Bounds on BeLiHe⁷⁺ (line with spacings R and 2R, R = 0.8 bohr) carried over from other molecules

Two electrons move in the continuum around fixed nuclei: Be, Li and He lie on a line in that order, with spacings R and 2R, where R = 0.8. In atomic units Ĥ = h₁ + h₂ + 1/r₁₂, with h = −∇²/2 − 4/r_Be − 3/r_Li − 2/r_He. Energies omit the nuclear repulsion, 12/0.8 + 6/1.6 + 8/2.4 ≈ 22.083. The point group is C∞v, of whose rotations about the z axis only multiples of 45° are used to sort the states. How well do certified results for other charges and sizes bound the energy E of its lowest singlet and triplet, with no new integral?

Bounds are rounded outwards (lower ones down, upper ones up), with L/κ and its weighted sum rounded down and the cost of missing charge up. Percentages come from the printed numbers.

Let another molecule have the certified lower bound L, and fit on some of these centres when enlarged κ times. Scaling gives κT − ΣZ/r + 1/r₁₂ ≥ L/κ with its charges Z, where T is the kinetic energy. From a library of solved molecules of comparable charge and size, a linear program picks some, with weights w that use no more repulsion than Ĥ has (Σw ≤ 1), and leave a share t = 1 − Σwκ ≥ 0 of T. If charges totalling z are missing once w is rounded down, they and tT are bounded like a hydrogenic atom, which costs z²/t for singlets and 5z²/(8t) for triplets. Then E is at least Σ wL/κ less that cost. Each row names a molecule, its charges and the centres that it is put on, and κ is the first two centres' distance here over that in the molecule (rounded up if irrational).

singlets of diatomics | L | κ | Z at Be | Z at Li | Z at He | L/κ | w
Li₂⁴⁺ (3, 3) on Be, Li | −13.512 | 0.8/1.25 = 0.64 | 3 | 3 | 0 | −21.113 | 0.625
N₂¹²⁺ (7, 7) on Be, Li | −79.698 | 0.8/0.5 = 1.6 | 7 | 7 | 0 | −49.812 | 5/56
N₂¹²⁺ (7, 7) on Be, He | −57.682 | 2.4/1.5 = 1.6 | 7 | 0 | 7 | −36.052 | 3/14
N₂¹²⁺ (7, 7) on Li, He | −62.137 | 1.6/1 = 1.6 | 0 | 7 | 7 | −38.836 | 1/14
weighted sum |  | 1 | 4 | 3 | 2 | −28.1426 | 1

No charge is missing, so E ≥ −28.1426.

singlets of up to three centres | L | κ | Z at Be | Z at Li | Z at He | L/κ | w
LiHeH⁴⁺ (3, 2, 1) on Be, Li, He | −11.323 | 0.8/1.25 = 0.64 | 3 | 2 | 1 | −17.693 | 5/28
Li₂He⁶⁺ (3, 2, 3) on Be, Li, He | −13.951 | 0.8/1 = 0.8 | 3 | 2 | 3 | −17.439 | 17/28
NC¹¹⁺ (7, 6) on Be, Li | −72.125 | 0.8/0.5 = 1.6 | 7 | 6 | 0 | −45.079 | 1/14
ON¹³⁺ (8, 7) on Be, Li | −99.721 | 0.8/0.4 = 2 | 8 | 7 | 0 | −49.861 | 1/7
weighted sum |  | 1 | 4 | 3 | 2 | −24.0904 | 1

No charge is missing, so E ≥ −24.0904. From above, the library's best singlet trial function for this shape, that of LiHe₂⁵⁺ (3, 2, 2) on Be, Li, He, with κ = 0.8, has T ≤ 7.070, 1/r₁₂ ≤ 1.434 and Σ1/r ≥ 4.866 at Be, 2.778 at Li and 0.747 at He, so E ≤ 7.070/0.8² + (1.434 − 4·4.866 − 3·2.778 − 2·0.747)/0.8 ≤ −23.775.

triplets of diatomics | L | κ | Z at Be | Z at Li | Z at He | L/κ | w
Li₂⁴⁺ (3, 3) on Be, Li | −12.860 | 0.8/1.25 = 0.64 | 3 | 3 | 0 | −20.094 | 0.625
N₂¹²⁺ (7, 7) on Be, Li | −73.831 | 0.8/0.5 = 1.6 | 7 | 7 | 0 | −46.145 | 0.079
N₂¹²⁺ (7, 7) on Be, He | −57.681 | 2.4/1.5 = 1.6 | 7 | 0 | 7 | −36.051 | 0.224
OC¹²⁺ (8, 6) on Li, He | −63.101 | 1.6/1 = 1.6 | 0 | 8 | 6 | −39.439 | 0.071
weighted sum |  | 0.9984 | 3.996 | 2.996 | 1.994 | −27.0798 | 0.999

With z = 0.004 + 0.004 + 0.006 and t = 0.0016, E ≥ −27.0798 − 0.0766 = −27.1564.

triplets of up to three centres | L | κ | Z at Be | Z at Li | Z at He | L/κ | w
LiHe₂⁵⁺ (3, 2, 2) on Be, Li, He | −11.594 | 0.8/1 = 0.8 | 3 | 2 | 2 | −14.493 | 0.125
Li₂He⁶⁺ (3, 3, 2) on Be, Li, He | −15.237 | 0.8/1 = 0.8 | 3 | 3 | 2 | −19.047 | 0.25
Li₃⁷⁺ (3, 3, 3) on Be, Li, He | −17.913 | 0.8/0.8 = 1 | 3 | 3 | 3 | −17.913 | 0.25
BeHe₂⁶⁺ (4, 2, 2) on Be, Li, He | −16.109 | 0.8/1 = 0.8 | 4 | 2 | 2 | −20.137 | 0.25
FC¹³⁺ (9, 6) on Be, Li | −90.331 | 0.8/0.4 = 2 | 9 | 6 | 0 | −45.166 | 0.125
weighted sum |  | 1 | 4 | 3 | 2 | −21.7317 | 1

No charge is missing, so E ≥ −21.7317. From above, the library's best triplet trial function for this shape, that of LiHeH⁴⁺ (3, 2, 1) on Be, Li, He, with κ = 0.64, has T ≤ 7.405, 1/r₁₂ ≤ 0.752 and Σ1/r ≥ 3.873 at Be, 2.979 at Li and 0.667 at He, so E ≤ 7.405/0.64² + (0.752 − 4·3.873 − 3·2.979 − 2·0.667)/0.64 ≤ −21.001.

Solving this system directly shows the losses. In brackets is each bound's distance from the direct upper bound, relative to the ionization energy (the ion's ground energy, from a separate trial function, less this level's upper bound: −12.989 + 23.900 = 10.911 for ¹Σ⁺, −12.989 + 21.242 = 8.253 for ³Σ⁺):

spin | direct enclosure | direct, without electron repulsion | carried lower bounds | carried upper bound
singlet | [−23.9000783, −23.9000327] | −25.986 (19%) | −28.1426 (39%), −24.0904 (1.7%) | −23.775 (1.1%)
triplet | [−21.2430421, −21.2429523] | −22.406 (14%) | −27.1564 (72%), −21.7317 (5.9%) | −21.001 (2.9%)

The carried bounds alone put the triplet at least 2.0433 above the singlet.